Quantum Max Cut on a graph with 10 vertices and 16 edges

On 10 qubits, hᵢⱼ = (1 − SWAPᵢⱼ)/2 projects on a singlet. Bound the top eigenvalue λ of Σ hᵢⱼ over the 16 edges 1–2, 1–10, 2–3, 2–9, 3–4, 3–7, 3–9, 4–5, 4–7, 5–6, 6–7, 6–8, 7–8, 8–9, 8–10, 9–10.

Bounds are rounded outwards (lower ones down, upper ones up). Percentages come from the printed bounds, and the share of λ that the matching achieves is rounded down.

Any state's score bounds λ from below. A maximum cut, {1,3,5,7,8,9} | {2,4,6,10}, misses 3–7, 3–9, 7–8, 8–9, and scores 12/2 as a product state. Singlets on the matching 1–10, 2–9, 3–7, 4–5, 6–8 leave 1/4 on the other edges, and score 5 + 11/4 = 7.75.

From above, a star of d edges has Σh ≤ (d+1)/2, so the positive parts of 2⟨h⟩ − 1 form a fractional matching. Its dual, yᵢ + yⱼ ≥ 1 with y = 1/2 on every vertex, gives λ ≤ (16 + 5)/2 = 10.5.

Squares of Hermitian operators are nonnegative, and expand by h² = h and {hᵢⱼ, hᵢₖ} = (hᵢⱼ + hᵢₖ − hⱼₖ)/2. Images are under the 4 symmetries generated by (1 5)(2 4)(6 10)(7 9) and (1 5)(2 6)(3 8)(4 10)(7 9).
  (3 − 2(h₁,₂ + h₁,₁₀))² = 9 − 6(h₁,₂ + h₁,₁₀) − 2h₂,₁₀, weight 1, 2 images
  (3 − 2(h₂,₃ + h₂,₉ + h₃,₉))² = 9 − 6(h₂,₃ + h₂,₉ + h₃,₉), weight 1, 4 images
The weighted sum is ≥ 0, with constant 2×9 + 4×9 = 54. Dropping non-edges, each coefficient of −h should reach 6:
  1–2, 1–10, 4–5, 5–6: 6
  2–3, 3–4, 6–8, 8–10: 6
  2–9, 4–7, 6–7, 9–10: 6
  3–7, 3–9, 7–8, 8–9: 6
So λ ≤ 54/6 = 9.

Diagonalization certifies 8.54770 ≤ λ ≤ 8.54771. Measured from the lower end, the stars are 23% off and these squares 5.3%. At level k of a hierarchy, a semidefinite program finds the best sum of squares of degree-k polynomials in Paulis or swaps:
  Pauli level 1 (16 moments): λ ≤ 11.5001, 35% off
  swap level 1 (194 moments): λ ≤ 8.8163, 3.1% off
  Pauli level 2 (194 moments, 0.1 s): λ ≤ 8.6829, 1.6% off
  swap level 1 plus products of two edges (691 moments, 0.9 s): λ ≤ 8.54771, <0.001% off

Uncertified ⟨h⟩ at swap level 1 (in brackets, the top eigenstate), for one edge of each symmetry class: 0.72 (0.73) on 1–2, 0.47 (0.43) on 2–3, 0.44 (0.42) on 2–9, 0.57 (0.56) on 3–7. The relaxation puts 7.580 on the 21 pairs within {1,2,3,7,8,9,10}, where a total spin ≥ 1/2 allows (7 − 1)(7 + 3)/8 = 7.5. That constraint with its symmetry images gives 8.8115, closing 2% of the gap.

Total spin 5 scores 0. For each lower total spin S, the top eigenvalue, and its bound from swap level 1 with ⟨hS²⟩ = S(S+1)⟨h⟩ imposed:
  S = 4, irrep [9,1], dimension 10 − 1 = 9: 3; bound 3.068
  S = 3, irrep [8,2], dimension 45 − 10 = 35: 5.344; bound 5.576
  S = 2, irrep [7,3], dimension 120 − 45 = 75: 7.010; bound 7.381
  S = 1, irrep [6,4], dimension 210 − 120 = 90: 8.282; bound 8.536
  S = 0, irrep [5,5], dimension 252 − 210 = 42: 8.548; bound 8.801
Only S = 0 has a bound reaching λ.

By the printed squares alone, the matching achieves 7.75/9 ≥ 86.1% of λ.